The critical coupling of a confined well in three dimensions

A particle in three dimensions is kept in r < 1, with ∂ψ/∂n = −2ψ at r = 1. It has H = p² − λv, with ħ = 1 and v = 1 + 3r². Enclose the coupling λ₁ above which it has a negative level.

Bounds are rounded outwards (lower ones down, upper ones up), and β is rounded up. Gaps and percentages come from the rounded numbers as printed.

The lowest state f is radial. Here ∇²f = f″ + 2f′/r, with weight r². The wall sets f′(1) = −2f(1). Let G invert f ↦ −∇²f; here Grⁿ = ((n + 4)/2 − rⁿ⁺²)/((n + 2)(n + 3)). Then 1/λ₁ is the top eigenvalue of the positive Birman–Schwinger operator K = Gv. The trace of K is (Gv)(0) = 1/3 + 9/20 = 47/60, so λ₁ ≥ 60/47 > 1.276595.

For f > 0 and g = Kf, −∇²g = vf, so Barta's inequality and the Rayleigh quotient of g give inf f/g ≤ λ₁ ≤ ∫vfg/∫vg². Integrals use ∫rⁿ = 1/(n + 3) with the weight.

With f = 2 − r², vf = 2 + 5r² − 3r⁴ and g = (1/84)h, where h = 95 − 28r² − 21r⁴ + 6r⁶.
  (95 − 28r² − 21r⁴ + 6r⁶)(f/g − 21/13) = 189/13 − 504r²/13 + 441r⁴/13 − 126r⁶/13 = (1 − r²)²(189/13 − 126r²/13) ≥ 0
  ∫vfh = 190/3 + 419/5 − 467/7 − 1 + 93/11 − 18/13 = 1298632/15015
  ∫vh² = 9025/3 + 4351 − 2738 − 2434/3 + 7053/11 + 63/13 − 48 + 108/17 = 10731360/2431
So λ₁ ≥ 21/13 > 1.615384 and λ₁ ≤ 84·(1298632/15015)/(10731360/2431) < 1.645775.

By the trace, K's other eigenvalues are at most 47/60 − 1676775/2759593 ≤ 0.18 = β. This f has ∫vf² = 4/3 + 8/5 − 11/7 + 1/3 = 178/105, and Temple's inequality for K gives λ₁ ≥ (∫vfg − β∫vf²)/(∫vg² − β∫vfg) = (324658/315315 − 0.18·(178/105))/(223570/357357 − 0.18·(324658/315315)) > 1.645488.

So 1.645488 ≤ λ₁ ≤ 1.645775, a gap of 0.017% of λ₁ itself. Numerically (uncertified) λ₁ ≈ 1.6456701. On the same scale the lower bounds 1.276595, 1.615384 and 1.645488 miss it by 22%, 1.8% and 0.011%, and the upper by 0.0064%.